Lower bounds from spin-reflection positivity for an acyclic C₁₂H₁₄ non-Kekulé diradical in the Pariser–Parr–Pople model

The molecule is C₁₂H₁₄, with the SMILES [CH2]C(=C)C=C([CH2])C=C(C=C)C=C. Its 12 carbons, numbered in that order, have one π orbital each, and the 11 bonds are 1–2–3, 4–5–6, 7–8–9–10, 11–12, 2–4, 5–7 and 8–11. The Hamiltonian is H = −t Σ hᵢⱼ + U Σ nᵢ↑nᵢ↓ + Σ Vᵢⱼ(nᵢ − 1)(nⱼ − 1), where hᵢⱼ = Σσ (c†ᵢσ cⱼσ + h.c.) hops along a bond. Here t = 2.4 eV and U = 11.26 eV. The geometry is idealized as flat, with bonds of 1.4 Å and 120° angles; 1–2–4–5, 2–4–5–7, 4–5–7–8, 5–7–8–9, 11–8–9–10 and 7–8–11–12 are trans. The last sum has each pair of atoms once. At r Å apart, Vᵢⱼ is Ohno's form U/√(1 + (Ur/14.4)²) rounded to 0.01 eV, which at the shortest distances gives 7.59 eV at 1.40 Å, 5.25 eV at 2.425 Å and 4.68 eV at 2.80 Å.

E(M) is the lowest energy of this finite lattice model with 12 π electrons and Sᶻ = M, that is, with total spin at least M. We certify these energies and the spin gap.

Bounds are rounded outwards (lower ones down, upper ones up), unless marked ≈. Differences and percentages come from the printed numbers, and errors marked < are rounded up.

Atoms 1, 3, 4, 6, 7, 9 and 11 form one sublattice, against five in the other, and we start from half the difference, M = 1. Exchange particles and holes for the down spins, with a sign on one sublattice. A state becomes a 792×792 matrix W, indexed by the occupations a of seven up electrons and b of seven down holes. H acts as L(W) = TW + WT + D∘W, where T is the spinless hopping, ∘ multiplies entries, and D(a, b) = ½Σᵢⱼ Vᵢⱼ(aᵢ − bᵢ)(aⱼ − bⱼ) with Vᵢᵢ = 11.26 eV. Moving one electron from atom 1 to 2 costs D = 11.26 − 7.59 = 3.67 eV. The matrix V has no eigenvalue below 1.83 eV, so the cross term −a·Vb is minus a Gram matrix.

Replacing a Hermitian W by |W| can't raise that term and changes no other, so some lowest state has W₀ ⪰ 0 (Lieb). If W ≻ 0 and L(W) ⪰ eW, then E(1) tr(W₀W) = tr(W₀L(W)) ≥ e tr(W₀W). This matrix form of Barta's bound needs only 792×792 factorizations for 627,264 amplitudes. The Hückel levels are ±5.143, ±4.416, ±3.262, ±2.400, ±1.001 and 0 (twice) eV. W = 1 has L(W) = 2T, so the lowest seven give e ≈ 2×(−16.222) = −32.444 eV. The best determinant found gives −21.62473 eV and a converged Lanczos vector −23.02646 eV. Errors below are measured from the latter, as shares of the correlation energy between the two, 1.40173 eV.

The matrix exp(−βT) is a projected spin-density-wave state, and multiplying its entries by exp(−gD), a Jastrow factor, keeps it positive (β and g are in 1/eV). With tr W² = 1 and δ = 10⁻⁷ added to the diagonal, the largest e and the Rayleigh quotient bracket E(1) (a dash is below −100):

β | g = 0 | g = 0.02 | g = 0.05 | g = 0.07 | g = 0.1
0.3 | [−31.6, −20.3] | [−25.5, −20.1] | [−24.9, −19.5] | [−25.2, −19.0] | [−25.7, −18.1]
0.5 | [–, −21.4] | [−69, −21.7] | [−26.6, −21.8] | [−24.00, −21.6] | [−24.5, −21.2]
0.7 | [–, −21.3] | [–, −21.8] | [−40, −22.27] | [−26.2, −22.34] | [−24.5, −22.20]
1.5 | [–, −20.9] | [–, −21.6] | [−67, −22.37] | [−47, −22.64] | [−37, −22.77]
3 | [–, −20.8] | [–, −21.5] | [–, −22.33] | [–, −22.63] | [–, −22.80]
10 | [–, −20.7] | [–, −21.5] | [–, −22.30] | [–, −22.60] | [–, −22.78]

The best lower bound here, at β = 0.5 and g = 0.07, errs by 69%, and the best upper bound, at β = 3 and g = 0.1, by 16%. The latter state's own lower bound is worse than that of W = 1. Lanczos vectors grown from W = 1 needn't be positive, so δ is tuned for their lower bounds.

steps | least eigenvalue of W | δ | E(1) ≥ | error | E(1) ≤ | error
4 | −0.03 | 0.1 | −27.52 | 321% | −18.379 | 332%
8 | −0.01 | 0.1 | −24.58 | 111% | −22.181 | 60%
12 | −0.03 | 0.3 | −27.36 | 309% | −22.812 | 15%
16 | −0.009 | 0.1 | −28.00 | 355% | −23.003 | 1.7%
24 | −4×10⁻⁴ | 0.003 | −25.87 | 203% | −23.02609 | 0.026%
32 | −3×10⁻⁵ | 0.001 | −25.70 | 191% | −23.02646 | <0.0008%

After 114 Lanczos steps, W's eigenvalues begin 0.909, 0.227, 0.169, 0.161 and 0.132, and 45 of the 792 are below 10⁻⁷. With δ = 10⁻¹⁰ it proves −23.02648 ≤ E(1) ≤ −23.02646 eV, in 13 s. Other sectors go the same way.

M | size of W | free electrons | E(M) ≥ | E(M) ≤ | E(M) − E(M − 1)
0 | 924 | −32.444 | −23.0265 | −23.0264 | –
1 | 792 | −32.444 | −23.0265 | −23.0264 | [−0.0001, 0.0001]
2 | 495 | −30.442 | −21.5896 | −21.5895 | [1.4368, 1.4370]
3 | 220 | −25.642 | −18.2408 | −18.2407 | [3.3487, 3.3489]
4 | 66 | −19.118 | −13.2266 | −13.2265 | [5.0141, 5.0143]
5 | 12 | −10.286 | −6.9164 | −6.9163 | [6.3101, 6.3103]
6 | 1 | 0.000 | 0.0000 | 0.0000 | [6.9163, 6.9164]

So E(1) belongs to a triplet, no state lies more than 0.0001 eV below it, and the lowest state of higher spin is 1.4368 to 1.4370 eV above it, against 2.002 eV for free electrons.